Ground state of 13 particles with the Coulomb repulsion 1/r on a prolate spheroid

13 identical classical particles lie on the spheroid ρ² + (z/3)² = 1 (ρ is the distance from the z axis). Each of the 78 pairs adds v = 1/r, with r the straight-line distance. Enclose the lowest energy E₀ over all configurations.

Bounds are rounded outwards (lower ones down, upper ones up). Gaps come from the printed bounds.

The tangent in r² at r = 4.42 gives v ≥ 0.33936 − 0.0057904r² (rounded outwards). All points lie in a ball of squared radius 9, so Σ_pairs r² ≤ 1521, and E₀ ≥ 17.6. A regular 13-gon at ρ = 1 has the distances 0.479, 0.929, 1.326, 1.646, 1.87, 1.985. Unrounded, they give v = 2.089, 1.076, 0.7540, 0.6075, 0.5348, 0.5037, so E₀ ≤ 72.4.

The best of 600 numerical descents (point group Cs), with its particles grouped by place on the meridian, and with distances and energies from the unrounded positions:
particles | ρ | z | azimuths φ (°) | nearest r | Σv within
1 | 0.005 | 3 | 92 | 1.038 | 0
2 | 0.676 | 2.212 | 0 183 | 1.038 | 0.7403
2 | 0.9 to 0.91 | 1.25 to 1.31 | 92 272 | 1.45 to 1.48 | 0.5523
2 | 0.998 | 0.205 | 185 358 | 1.636 | 0.5021
2 | 0.96 to 0.98 | −0.8 to −0.57 | 92 272 | 1.58 to 1.61 | 0.5104
2 | 0.785 | −1.857 | 26 157 | 1.283 | 0.6979
1 | 0.623 | −2.347 | 272 | 0.962 | 0
1 | 0.096 | −2.986 | 92 | 0.962 | 0
Pairs between rows add 32.3758. The total, verified and rounded up, gives E₀ ≤ 35.379.

Let K(x, x′) = Σ_m K_m(s, s′) cos m(φ − φ′), s being the place on the meridian. If each K_m is a positive semidefinite form in a few functions of s, then Σ_ij K, with i = j included, is a sum of squares. Subtracting it and sharing the one-body terms among the pairs gives E₀ ≥ 78 min [v − 2K(x, x′) + W(x) + W(x′)] with W = −K(x, x)/12. With functions adapted to the trial configuration above, a semidefinite program picks K at sampled positions, and the minimum is then bounded rigorously on small cells that cover all positions. Its dual, the relaxed optimum, is a pair distribution that no configuration need have. The table gives its (uncertified) particle count and mean z in zones cut midway between the rows above. Gaps are relative to 13a|v′(a)| = 10.2, with a = 1.28 the median nearest distance.
functions for m = 0, 1, … | relaxed optimum | lower bound | gap | seconds
5 2 | 2.22 at 2.92, 1.49 at 2.04, 1.46 at 1.09, 2.05 at 0.09, 1.81 at −0.72, 1.01 at −1.8, 0.71 at −2.24, 2.25 at −2.93 | 32.53 | 28% | 5.1
7 4 1 | 1.75 at 2.96, 1.1 at 2.08, 2.68 at 1.21, 1.04 at 0.25, 2.54 at −0.76, 1.62 at −1.71, 0.5 at −2.2, 1.77 at −2.94 | 34.412 | 9.5% | 5.1
9 6 4 2 | 1.38 at 2.98, 1.94 at 2.02, 1.69 at 1.27, 1.72 at 0.26, 2.09 at −0.6, 2.23 at −1.77, 0.57 at −2.28, 1.38 at −2.98 | 35.104 | 2.7% | 5.6
12 10 8 6 3 | 1.1 at 3, 2.28 at 2.1, 1.82 at 1.09, 1.52 at 0.28, 2.53 at −0.73, 1.72 at −1.91, 0.93 at −2.25, 1.1 at −3 | 35.285 | 0.92% | 7.1
13 12 12 11 9 6 4 1 | 1.02 at 3, 2.38 at 2.13, 1.92 at 1.01, 1.5 at 0.29, 2.57 at −0.78, 1.08 at −1.94, 1.52 at −2.19, 1.01 at −3 | 35.326 | 0.52% | 20

Of the best kernel's gap of 0.053 (with shares from unrounded values), 31% is the trial's Σ_ij K, led by m = 1 (12%), m = 2 (7%), m = 4 (6%) and m = 0 (5%). Passing from sampled positions to whole cells loses 20%, and the rest is pairs above the minimum.

The number n of particles with |z| < 3 cos(7π/16) ≈ 0.585 is 3 in the trial and 1.58 in the best kernel's relaxed optimum. Adding up the table's zones by their means would give 1.50, but the cut runs through a zone. Once n is fixed, pairs with two, one or no particles there can have separate minima. For n = 3 a new kernel gives 3 × 0.453257 + 30 × 0.453069 + 45 × 0.452812 ≥ 35.328. One more kernel is made for n = 0 to 2 together and one for n = 4 to 13 together (48 s in all), and each n takes the best bound from any kernel, the earlier ones included:
n | E, at least
0 to 1 | 35.326
2 | 35.327
3 | 35.328
4 | 35.332
5 | 35.346
6 | 35.360
7 | 35.374
8 to 13 | 35.387
Bounds above 35.379 rule out all but n = 0 to 7 for a ground state. In all, 35.326 ≤ E₀ ≤ 35.379, a gap of 0.52% against the tangent's 174%.